O(3) quantum rotors on the two-leg ladder

Each site of the infinite two-leg ladder has a unit vector n with 3 components, whose squared angular momentum L² has levels l(l + 1). A site has 2 leg bonds and 1 rung bond.
H = ½ Σ L_i² − 2 Σ_leg n_i·n_j − 4 Σ_rung n_i·n_j.
Bound the ground-state energy per site, e.

Bounds are rounded outwards (lower ones down, upper ones up). Gaps come from the printed bounds.

Write the coupling as −4n·γn, where the matrix γ has 1/4 on leg bonds and 1/2 on rung bonds. Then −1 ≤ γ ≤ 1, and dropping L² gives e ≥ −4. Next give each bond the share |γ_ij| of its ends' kinetic energy. Its ground state is rotation invariant, and there it is |γ_ij| times the pendulum L² − 8 cos θ, with cos θ = n_i·n_j, which is tridiagonal on the zonal harmonics C_l, since cos θ C_l = ((l + 1)C_(l+1) + l C_(l−1))/(2l + 1). Its off-diagonal entries are negative, so putting any positive numbers in place of the C_l bounds it by the least ratio of a row's value to its C_l. Successive ratios C_l/C_(l−1) = 0.565, 0.338, 0.219, 0.178, 1, 1, … give at least −4.524. The shares add up to ½ per site, so e ≥ −2.262.

Completing a square gives L_i² ≥ div F_i − F_i² for any tangent field F_i. For a matrix B = b(γ), let F_i be the part of (Bn)_i tangent to the sphere, and s = n_i·(Bn)_i. Then L_i² ≥ 2(B_ii − s) + s² − (Bn)_i², and s² − 2s ≥ −1. What is left of H is a quadratic form in unit vectors, which its extreme eigenvalue bounds, so
e ≥ tr b − 1/2 − ½ max(b² + 8γ),
with the trace taken per site and the maximum over −1 ≤ γ ≤ 1. Closed walks, with steps u = 1/4 and v = 1/2, give tr γ² = 2u² + v² = 3/8, tr γ⁴ = 6u⁴ + 12u²v² + v⁴ = 35/128 and tr γ⁶ = 20u⁶ + 90u⁴v² + 30u²v⁴ + v⁶ = 231/1024, while tr γ = tr γ³ = tr γ⁵ = 0.
b = 2.31 − 1.73γ has tr b = 2.31 and b² + 8γ = 5.3361 + 0.0074γ + 2.9929γ² ≤ 8.337, so e ≥ −2.359.
b = 2.78 − 1.74γ − 0.71γ² has tr b = 2.51375 and b² + 8γ = 7.7284 − 1.6744γ − 0.92γ² + 2.4708γ³ + 0.5041γ⁴ ≤ 8.109, so e ≥ −2.041.
b = 2.84 − 1.41γ − 0.71γ² − 0.46γ³ has tr b = 2.57375 and b² + 8γ = 8.0656 − 0.0088γ − 2.0447γ² − 0.6106γ³ + 1.8013γ⁴ + 0.6532γ⁵ + 0.2116γ⁶ ≤ 8.068, so e ≥ −1.961.
The spherical model's b = √(8 − 8γ) has tr b ≥ 2.6199 by Gauss quadrature, so e ≥ −1.881, which is the spin-wave energy less 1/2.

From above, independent rotors with |ψ|² = exp(κ cos θ) have ⟨cos θ⟩ = m(κ) = coth κ − 1/κ and energy ¼κm − 4m². At κ = 5.1, m = 0.8040 and e ≤ −1.560. The bound from a Jastrow state, |ψ|² = exp(−0.49 × potential energy), is only −0.844.

The table collects the lower bounds, by the degree of b. Gaps to −1.560 are relative to the best trial state's |e|, 1.560.
method | e ≥ | gap | seconds
single bonds | −2.262 | 45% | –
degree 1 | −2.359 | 51% | 0.003
degree 2 | −2.041 | 31% | 0.004
degree 3 | −1.961 | 26% | 0.005
degree 5 | −1.916 | 23% | 0.009
degree 8 | −1.895 | 21% | 0.03
square root | −1.881 | 21% | 0.06
So −1.881 ≤ e ≤ −1.560. Second-order perturbation theory gives −(4 + 1/2 × 16)/6 ≈ −2.000, below the proved floor. Spin waves give −4 + 2.620 ≈ −1.38, above a trial state.

With the coupling scaled, and the better lower bound's gap relative to the size of the upper bound:
factor | e ≥ (bonds) | e ≥ (square root) | e ≤ | state | gap
1/8 | −0.0791 | −0.0474 | −0.0294 | Jastrow | 61%
1/4 | −0.279 | −0.187 | −0.103 | Jastrow | 82%
1/2 | −0.855 | −0.648 | −0.401 | product | 62%
2 | −5.44 | −4.80 | −4.38 | product | 9.6%
4 | −12.27 | −11.27 | −10.72 | product | 5.1%
16 | −56.28 | −54.03 | −53.06 | product | 1.8%